Lattice gas on the hyperoctagon lattice, with a hard core, V₂, V₃ and V₄

The infinite hyperoctagon lattice has sites (1,0,−1), (0,0,0), (−1,1,0), (0,−1,1), repeated with periods (2,2,2), (2,−2,2) and (−2,2,2), with metric R² = x² + y² + z². Each site has an occupation n = 0 or 1, and H = Σ V nᵢnⱼ, counting each pair once, with couplings labelled by symmetry class. No two particles may form a pair of class 1.

class | R² | example | pairs per site
1 | 2 | (0,0,0) to (−1,1,0) | 3/2
2 | 6 | (2,1,−1) to (0,0,0) | 3
3 | 10 | (0,0,0) to (3,1,0) | 3
4 | 12 | (0,0,0) to (−2,2,2) | 3

Bound the least energy per site E₀ at each density θ from 0 to close packing, for (V₂, V₃, V₄) = (6, 6, −5), (5, 3, 2) and (4, 2, 1).

With spatial averages θ = ⟨n⟩ and P = ⟨nᵢnⱼ⟩, the energy per site is E = 3V₂P₂ + 3V₃P₃ + 3V₄P₄. An inequality that holds in every state of a small cluster can be averaged over all the cluster's symmetry images. That makes it a linear constraint on these moments in any configuration, periodic or not. Below, a, b, c, … are the values on a cluster's sites, in order, and brackets give the classes of their pairs. Coexisting domains of two structures attain the chord between their points (θ, E). Kanamori's method proves a chord to be E₀ by writing E minus the chord as a sum of nonnegative terms.

For (6, 6, −5), E = 18P₂ + 18P₃ − 15P₄. A search of periodic cells suggests these structures, with moments (θ, P₂, P₃, P₄):
I: the empty lattice; (0, 0, 0, 0); E = 0
II: particles only where x + y ≡ 3 mod 4 (4-site cell, space group R32); (1/4, 0, 0, 1/4); E = −15/4
III: particles only where 2x + y ≡ 0, 1 mod 4 (8-site cell, space group P4₃32); (1/2, 1/2, 0, 0); E = 9

On the triangle a (0,0,0), b (−1,1,0), c (1,−1,2) [ab excluded; ac in class 2; bc in 4], the integer N = a+b−c has ⟨N⟩ = θ and ⟨N²⟩ = 3θ − 2P₂ − 2P₄, so N(N−1) ≥ 0 gives L₁ = θ − P₂ − P₄ ≥ 0.
Chord I–II is exact, as E + 15θ = 15L₁ + 33P₂ + 18P₃ ≥ 0.
On the tetrahedron a (1,0,−1), b (2,1,−1), c (0,0,0), d (−1,1,0) [ab, ac, cd excluded; ad, bc in 2; bd in 3], N = a+b+c+d has ⟨N⟩ = 4θ and ⟨N²⟩ = 4θ + 4P₂ + 2P₃, so (N−1)(N−2) ≥ 0 gives L₂ = 1 − 4θ + 2P₂ + P₃ ≥ 0.
Chord II–III is exact, as E − (51θ − 33/2) = 15L₁ + (33/2)L₂ + (3/2)P₃ ≥ 0.
On (0,0,0), (−1,1,0) [excluded], L₃ = ⟨(1−a)(1−b)⟩ = 1 − 2θ ≥ 0.
Also 1/2 − θ = (1/2)L₃, so III is close-packed.

So at chemical potential μ the ground state has θ = 1/4 for −15 < μ < 51. A linear program at fixed θ also bounds E₀, starting from the range that the one-site moment leaves each term alone (Fréchet's inequalities). The table gives its bound at the θ of II and III as larger clusters are admitted, and the worst gap there, relative to |E| = 9 of III.

θ | 1/4 | 1/2 | gap
each term alone (Fréchet) | −15/4 | −15/2 | 183%
plus L on ≤ 2 sites | −15/4 | −15/2 | 183%
plus L on ≤ 3 sites | −15/4 | −15/2 | 183%
plus L on ≤ 4 sites | −15/4 | 9 | 0

For (5, 3, 2), E = 15P₂ + 9P₃ + 6P₄. The candidates are:
I: θ = 0, E = 0
IV: particles only where 3x + 2z ≡ 0, 3 mod 12 (24-site cell, space group P4₁2₁2); (1/6, 0, 0, 0); E = 0
V: particles only where 3x + 2z ≡ 0, 3, 4, 7 mod 12 (24-site cell, space group P4₁2₁2); (1/3, 1/6, 0, 0); E = 5/2
III: θ = 1/2, E = 15/2

Chord I–IV is exact, as E = 15P₂ + 9P₃ + 6P₄ ≥ 0.
On a (1,0,−1), b (−2,1,−1), c (0,0,0), d (−1,1,0), e (0,−1,1), f (−1,2,1) [ac, bd, cd, ce, df excluded; ad, ae, bc, bf, cf, de in 2; ab, ef in 3; af, be in 4], N = a+b+c+d+e+f has ⟨N⟩ = 6θ and ⟨N²⟩ = 6θ + 12P₂ + 4P₃ + 4P₄, so (N−1)(N−2) ≥ 0 gives L₄ = 1 − 6θ + 6P₂ + 2P₃ + 2P₄ ≥ 0.
Chord IV–V is exact, as E − (15θ − 5/2) = (5/2)L₄ + 4P₃ + P₄ ≥ 0.
Chord V–III is exact, as E − (30θ − 15/2) = (15/2)L₂ + (3/2)P₃ + 6P₄ ≥ 0.
So θ = 1/6 for 0 < μ < 15 and θ = 1/3 for 15 < μ < 30. At θ = 1/2 the linear program's bound, with Fréchet's inequalities always kept, drops from 15/2 to 5 without L₂. No other single L matters there.

For (4, 2, 1), E = 12P₂ + 6P₃ + 3P₄. The candidates are:
I: θ = 0, E = 0
IV: θ = 1/6, E = 0
II: θ = 1/4, E = 3/4
V: θ = 1/3, E = 2
III: θ = 1/2, E = 6

Chord I–IV is exact, as E = 12P₂ + 6P₃ + 3P₄ ≥ 0.
Chord IV–II is exact, as E − (9θ − 3/2) = (3/2)L₄ + 3P₂ + 3P₃ ≥ 0.
Chord II–V is exact, as E − (15θ − 3) = (3/2)L₂ + (3/2)L₄ + (3/2)P₃ ≥ 0.
Chord V–III is exact, as E − (24θ − 6) = 6L₂ + 3P₄ ≥ 0.
So θ = 1/6 for 0 < μ < 9, θ = 1/4 for 9 < μ < 15 and θ = 1/3 for 15 < μ < 24. At θ = 1/2 the linear program's bound drops from 6 to 15/4 without L₂. No other single L matters there.

The searches whose results were kept took 1 s.